One electron on the bare nuclei of fluoroform

The 5 nuclei of CHF₃ are fixed by this idealized Z-matrix, in bohr and degrees:
F1
C2 F1 2.55
F3 C2 2.55 F1 107.9
F4 C2 2.55 F1 107.9 F3 −116
H5 C2 2.07 F1 111 F3 122
One nonrelativistic electron in ℝ³ has H = −½Δ − Σ Zᵢ/rᵢ in atomic units. We enclose the deepest levels of this ion, CHF₃³³⁺.

Bounds are rounded outwards (lower ones down, upper ones up). Percentages come from the printed numbers.

Near a nucleus Z, the other 4 attract by Φ + U₁ + U₂ + …, where the multipole Uₗ has the angular mean square (Mₗrˡ)²/(2l+1), so M₁ is the field. Its 1s level should be near e = −Z²/2 − Φ. Distances are shown rounded, but all sums use them unrounded.
F1: Φ = 6/2.55 + 2×9/4.12 + 1/3.82 ≈ 6.980, so e ≈ −47.480. The fields, 0.92 from C2, 0.53 from F3, 0.53 from F4 and 0.069 from H5, combine to M₁ = 1.86; M₂ = 0.507 and M₃ = 0.153.
C2: Φ = 3×9/2.55 + 1/2.07 ≈ 11.071, so e ≈ −29.071. The fields, 1.4 from F1, 1.4 from F3, 1.4 from F4 and 0.23 from H5, combine to M₁ = 1.26; M₂ = 0.385 and M₃ = 0.523.
F3 and F4: Φ = 2×9/4.12 + 6/2.55 + 1/3.82 ≈ 6.984, so e ≈ −47.484. The fields at F3, 0.92 from C2, 0.53 from F4, 0.53 from F1 and 0.069 from H5, combine to M₁ = 1.86; M₂ = 0.507 and M₃ = 0.153.

Cutting space into disjoint balls and their exterior, with Neumann conditions, lowers every level. For a nucleus alone in a ball of radius d, the slopes of hydrogen's regular s and p solutions at Zd give floors, in units of Z²: F (d = 1.1) has its first two levels above −0.501×81 and −0.142×81; C (d = 0.8) has its first two levels above −0.509×36 and −0.193×36; H (d = 0.5) has no level under −3.056. In C2's ball the others attract by at most Σ Z/(distance − 0.8) ≈ 3×9/1.75 + 1/1.27, which rounds up to 16.3. The exterior's potential is harmonic, so it is lowest on some ball's surface. For each ball, here are that attraction, the floors under its first two levels, and the floor under the potential on its surface.
ball | others | first | second | surface
F1, F3, F4 | 10.5 | −51.1 | −22.1 | −18.7
C2 | 16.3 | −34.7 | −23.3 | −23.8
H5 | 12.0 | −15.1 | – | −14.0
So at most 4 levels lie under ρ = −23.8, set by C2's surface, and the ground energy is at least −51.1, against −578 for the united atom.

With that count, Temple's lower bound lies about σ²/(−23.8 − e) under the energy of a trial function with variance σ². A plain 1s has σ² ≈ M₁²/Z² + 9M₂²/2Z⁴ + 45M₃²/Z⁶. The factor 1 + Σ Uₗ(1/(lZ²) + r/((l+1)Z)), over l ≤ L, cancels those multipoles and gains about 9M₁²/4Z⁴ + 15M₂²/2Z⁶ + 525M₃²/8Z⁸.
F1: σ² ≈ 1.86²/81 + 0.507²/1458 + 0.153²/11810 ≈ 0.043, and with every remainder bounded it is at most 0.043, costing 0.043/23.7 = 0.0018. Polarizing gains 0.0012 + 3.6×10⁻⁶ + 3.6×10⁻⁸, and leaves σ² ≤ 0.00025, 1.4×10⁻⁵, 1.1×10⁻⁵ for L = 1, 2, 3.
C2: σ² ≈ 1.26²/36 + 0.385²/288 + 0.523²/1037 ≈ 0.045, and with every remainder bounded it is at most 0.046, costing 0.046/5.27 = 0.0087. Polarizing gains 0.0028 + 2.4×10⁻⁵ + 1.1×10⁻⁵, and leaves σ² ≤ 0.00076, 0.00045, 0.00012 for L = 1, 2, 3.
F3 and F4: σ² ≈ 1.86²/81 + 0.507²/1458 + 0.153²/11810 ≈ 0.043, and with every remainder bounded it is at most 0.044, costing 0.044/23.7 = 0.0019. Polarizing gains 0.0012 + 3.6×10⁻⁶ + 3.6×10⁻⁸, and leaves σ² ≤ 0.00025, 1.4×10⁻⁵, 1.1×10⁻⁵ for L = 1, 2, 3.

Lehmann's method treats the 4 functions together: if (H−λ)(H−ρ) is negative on the span of m of them, m levels lie between λ and ρ. Terms between sites are bounded by Cauchy–Schwarz. This and Ritz's upper bounds take 0.4 s of interval arithmetic. The table has each level's enclosure without polarization, its widths before rounding as L grows, and the best enclosure.
level | near | L=0 | widths at L=1, 2, 3 | best | width/Φ
1 | F3/F4 | [−47.4860, −47.4841] | 1×10⁻⁵, 5×10⁻⁷, 4×10⁻⁷ | [−47.4853329, −47.4853324] | 7×10⁻⁶%
2 | F3/F4 | [−47.4860, −47.4841] | 1×10⁻⁵, 5×10⁻⁷, 4×10⁻⁷ | [−47.4853329, −47.4853324] | 7×10⁻⁶%
3 | F1 | [−47.4821, −47.4802] | 1×10⁻⁵, 5×10⁻⁷, 4×10⁻⁷ | [−47.4814730, −47.4814725] | 7×10⁻⁶%
4 | C2 | [−29.0800, −29.0713] | 0.0001, 8×10⁻⁵, 2×10⁻⁵ | [−29.07413, −29.07410] | 0.0003%

F3 and F4, 4.12 apart, have an element of H − e of at most 2×10⁻⁹ between their functions. Levels 1 and 2 aren't resolved, and differ by at most 5.0×10⁻⁷. Only the rounding of the Z-matrix makes Φ differ within {F1, F3, F4}, which symmetry would make equivalent. To more digits C2's e is in [−29.0713271, −29.0713270], so level 4 lies between 0.00277 and 0.00281 below it. The balls' −51.1 was 7.6% too low.